Heat-bath dynamics of an Ising chain with second-neighbour coupling

Each site of an infinite chain has a spin + or −. A configuration's weight has a factor 3/2 for each pair of equal neighbours, 1/2 for each equal pair at distance 2 and 4 for each + spin. At rate 1 each site is redrawn given all the others. Bound the generator's gap Δ in equilibrium.

All bounds are rounded outwards (lower ones down, upper ones up), and net rates are rounded down. The percentage width comes from the printed bounds, as does the percentage after “at least”, which is rounded down.

Minus the generator is H = Σhᵢ, with projectors hᵢ = 1 − (conditional average over site i). In each context, with a dot for that site, the odds of +:− are
9:4 in ++·++
9:1 in ++·+− −+·++
1:1 in ++·−+ +−·++
4:1 in ++·−− +−·+− −+·−+ −−·++
4:9 in +−·−+
16:9 in +−·−− −−·−+
36:1 in −+·+−
16:1 in −+·−− −−·+−
64:9 in −−·−−

Path coupling gives Δ ≥ κ if a one-site difference between two copies always heals faster, by κ, than it spreads. It spreads to a neighbour at the difference of that neighbour's two flip rates. The worst contexts, one for each net rate:
context | healing rate | spreading rates at offsets −2,−1,1,2 | net
++++·++++ | 1 | 27/130, 5/26, 5/26, 27/130 | 1/5
+++−·++−+ | 1 | 3/10, 5/26, 20/629, 3/10 | 0.175
+++−·+−−+ | 1 | 3/10, 5/26, 80/1241, 3/10 | 0.143
++++·+−−+ | 1 | 27/130, 5/26, 4/25, 3/10 | 7/50
++−−·−−++ | 1 | 3/10, 4/25, 4/25, 3/10 | 2/25
So Δ ≥ 2/25. Taking each rate at its worst over all contexts, as Dobrushin does, leaves 1 − 108/325 − 5/26 − 5/26 − 108/325, which fails.

On 2 free sites (in parentheses) between fixed ones, the slowest blocks of H are
++(++,+−,−+,−−)++: [[16,−8,−8,0], [−18,31,0,−13], [−18,0,31,−13], [0,−13,−13,26]]/26, eigenvalues 0, 21/26, 31/26, 2
++(++,+−,−+,−−)+− (and 3 more with this spectrum): [[53,−13,−40,0], [−117,182,0,−65], [−90,0,116,−26], [0,−65,−104,169]]/130, characteristic polynomial x(x − 2)(52x² − 104x + 51), eigenvalues 0, (26 − √13)/26, (26 + √13)/26, 2
++(++,+−,−+,−−)−− (and 1 more with this spectrum): [[15,−10,−5,0], [−40,50,0,−10], [−45,0,63,−18], [0,−40,−32,72]]/50, characteristic polynomial x(x − 2)(125x² − 250x + 123), eigenvalues 0, (25 − √10)/25, (25 + √10)/25, 2
+−(++,+−,−+,−−)−+: [[10,−5,−5,0], [−20,29,0,−9], [−20,0,29,−9], [0,−16,−16,32]]/25, eigenvalues 0, 21/25, 29/25, 2

On 3 free sites, the slowest blocks of H are
++(+++,++−,+−+,+−−,−++,−+−,−−+,−−−)++: [[120,−40,−40,0,−40,0,0,0], [−90,168,0,−65,0,−13,0,0], [−90,0,220,−65,0,0,−65,0], [0,−65,−65,156,0,0,0,−26], [−90,0,0,0,168,−13,−65,0], [0,−117,0,0,−117,324,0,−90], [0,0,−65,0,−65,0,156,−26], [0,0,0,−104,0,−40,−104,248]]/130, eigenvalues 0, 0.744, 0.845, 1.40, 1.75, …
++(+++,++−,+−+,+−−,−++,−+−,−−+,−−−)−+ (and 1 more with this spectrum): [[590,−325,−65,0,−200,0,0,0], [−325,520,0,−130,0,−65,0,0], [−585,0,1360,−450,0,0,−325,0], [0,−520,−200,850,0,0,0,−130], [−450,0,0,0,710,−130,−130,0], [0,−585,0,0,−520,1339,0,−234], [0,0,−325,0,−520,0,1079,−234], [0,0,0,−520,0,−416,−416,1352]]/650, eigenvalues 0, 0.736, 0.898, 1.36, 1.70, …
+−(+++,++−,+−+,+−−,−++,−+−,−−+,−−−)−+: eigenvalues 0, 0.698, 0.956, 1.34, 1.67, …
+−(+++,++−,+−+,+−−,−++,−+−,−−+,−−−)−− (and 1 more with this spectrum): eigenvalues 0, 0.789, 0.959, 1.25, 1.72, …

A short certificate, checked exactly, is M = 0.5{h₁,h₂} + 0.5{h₂,h₃} + {h₁,h₃} + ΣᵢΣ_P aᵢ(P) Pᵢ ≥ 0, where h = ΣP, with one projector P for each context:
context | a₁, a₂, a₃ | 1 − Σa
++·++ | 0.23, 0.05, 0.24 | 0.48
++·+−, +−·−− | 0.3, 0.1, 0.12 | 0.48
++·−+, +−·++ | 0.25, 0.03, 0.24 | 0.48
++·−− | 0.35, 0, 0.17 | 0.48
+−·+− | 0.45, −0.05, 0.12 | 0.48
+−·−+ | 0.3, −0.1, 0.32 | 0.48
−+·++ | 0.1, 0.1, 0.32 | 0.48
−+·+− | 0.2, 0.2, 0.12 | 0.48
−+·−+ | 0.1, −0.05, 0.47 | 0.48
−+·−− | 0.2, 0, 0.32 | 0.48
−−·++ | 0.15, 0, 0.37 | 0.48
−−·+−, −−·−− | 0.3, 0, 0.22 | 0.48
−−·−+ | 0.2, 0.1, 0.22 | 0.48
The anticommutators have total weight 1 at each distance up to 2, as in H², and farther terms commute and have products ≥ 0. So the translates of M add up to at most H² − 0.48H, and Δ ≥ 0.48.

The transfer matrix on ++, +−, −+, −− is [[12,4,0,0], [0,0,8,6], [24,2,0,0], [0,0,16,3]]/4. From 4x⁴ − 15x³ + 5x² − 45x − 81 = 0 its top eigenvalue is 4.316, with left vector (1, 0.2571, 0.2194, 0.1081) and right (1, 1.316, 1.543, 1.730). Unrounded, these give P(+++) = 0.37292, P(++−) = 0.16360, P(+−+) = 0.09860, P(+−−) = 0.08295, P(−++) = 0.16360, P(−+−) = 0.01794, P(−−+) = 0.08295, P(−−−) = 0.01744.

Upper bounds. A test function Σₓe^(ikx)uₓ gives Δ ≤ f/S, its Dirichlet form over its variance, per site. Below, [w] is 1 where the string w occurs and 0 elsewhere. For u = spin at k = π/2, f sums probability × rate × |change|² over one direction of each move that contributes: ++(−→+)++ 0.08007 × 9/13 × 4; ++(−→+)+− 0.008782 × 9/10 × 4; ++(−→+)−+ 0.06176 × 1/2 × 4; ++(−→+)−− 0.01299 × 4/5 × 4; −+(−→+)++ 0.008782 × 9/10 × 4; −+(−→+)+− 0.0009632 × 36/37 × 4; −+(−→+)−+ 0.006774 × 4/5 × 4; −+(−→+)−− 0.001425 × 16/17 × 4; +−(−→+)++ 0.06176 × 1/2 × 4; +−(−→+)+− 0.006774 × 4/5 × 4; +−(−→+)−+ 0.01191 × 4/13 × 4; +−(−→+)−− 0.002505 × 16/25 × 4; −−(−→+)++ 0.01299 × 4/5 × 4; −−(−→+)+− 0.001425 × 16/17 × 4; −−(−→+)−+ 0.002505 × 16/25 × 4; −−(−→+)−− 0.0005267 × 64/73 × 4. S is the Fourier sum of the covariances at all distances, and both come from unrounded values. The best few distinct bounds from each length of string, with k the best multiple of π/2 or π/3 for each u:
u | mean | covariance at distance 0, 1, … | k | S | f | Δ ≤
spin | 0.436 | 0.810, 0.0836, −0.176 | π/2 | 1.249 | 0.7023 | 0.563
[++] | 0.537 | 0.249, 0.0851, −0.0287 | π/3 | 0.4174 | 0.3126 | 0.749
[+−] | 0.182 | 0.149, −0.0330, −0.0232 | π/2 | 0.2113 | 0.1756 | 0.832
[+++] | 0.373 | 0.234, 0.120, 0.0411 | π/3 | 0.3630 | 0.3526 | 0.972
[++−] | 0.164 | 0.137, −0.0268, −0.0268 | π/2 | 0.2082 | 0.1840 | 0.884
[++−−] | 0.0747 | 0.0692, −0.00559, −0.00559, −0.00559 | π/2 | 0.0852 | 0.0976 | 1.15
Optimizing u on 3, 4, 5, 7, 9 sites (4, 8, 16, 64, 256 parameters, 0.7 s) gives Δ ≤ 0.5390, 0.5383, 0.5368, 0.5367, 0.5367 at k = 7π/16.

Lower bounds. Let εₘ be the least nonzero level of m consecutive terms with the worst fixed boundary. Terms more than 2 apart commute, so their products are ≥ 0, and ‖h‖ ≤ 1. Squaring the block and adding its translates, as Knabe did, then gives Δ ≥ (mεₘ − 2²)/(m − 2). Gosset and Mozgunov's weights j(m + 1 − j) on the terms give (225/196)(ε₈ − 8/15) at m = 8. More flexibly, a semidefinite program makes Σᵢⱼhᵢhⱼ/(m − |i − j|) − γΣhᵢ/m + Y⊗1 − 1⊗Y ≥ 0 on the block, where Y acts on the excited states of m − 1 terms, within each class of strings that they connect. Over all translates Y cancels and only distant products are missing, so H² ≥ γH and Δ ≥ γ.
m | largest matrix | εₘ ≥ | that boundary | Knabe | Gosset–Mozgunov | unknowns in Y | γ | seconds
3 | 8 | 0.6980 | +−…−+ | none | none | 96 | 0.502 | 0.1
4 | 16 | 0.6551 | ++…++ | none | none | 448 | 0.511 | 0.2
5 | 32 | 0.6565 | ++…+− | none | none | 1920 | 0.5301 | 3
6 | 64 | 0.6101 | ++…++ | none | none | – | not run | 0.05
7 | 128 | 0.6079 | ++…++ | 0.0510 | none | – | not run | 0.1
8 | 256 | 0.5891 | ++…++ | 0.1188 | 0.0640 | – | not run | 0.7

What mattered at m = 5. Each version of that inequality is limited by a worst block state (uncertified), whose products at distance 0, 1, … add up to about the best γ, in units of its energy. With Y = 0 it has 24, <1, 52, <1, 24% of its energy on successive terms (averaged over degenerate states), whereas Y forces equal shares.
version | % of its energy in the leading contexts | products by distance | γ
Y = 0 | ++·++: 23, ++·−+: 22, +−·++: 22, +−·+−: 4, the rest: 29 | 1.000, −0.011, −0.555, 0.001, 0.003 | 0.438
no products beyond distance 2 | ++·++: 29, ++·−+: 17, +−·++: 17, ++·−−: 6, the rest: 31 | 1.000, −0.056, −0.437 | 0.507
full | ++·++: 30, ++·−+: 17, +−·++: 17, ++·−−: 6, the rest: 30 | 1.000, −0.053, −0.421, 0.001, 0.003 | 0.5301

So 0.5301 ≤ Δ ≤ 0.5367, a width of 1.2% of the upper bound. The level ε₈ exceeds Δ by at least 9.7%.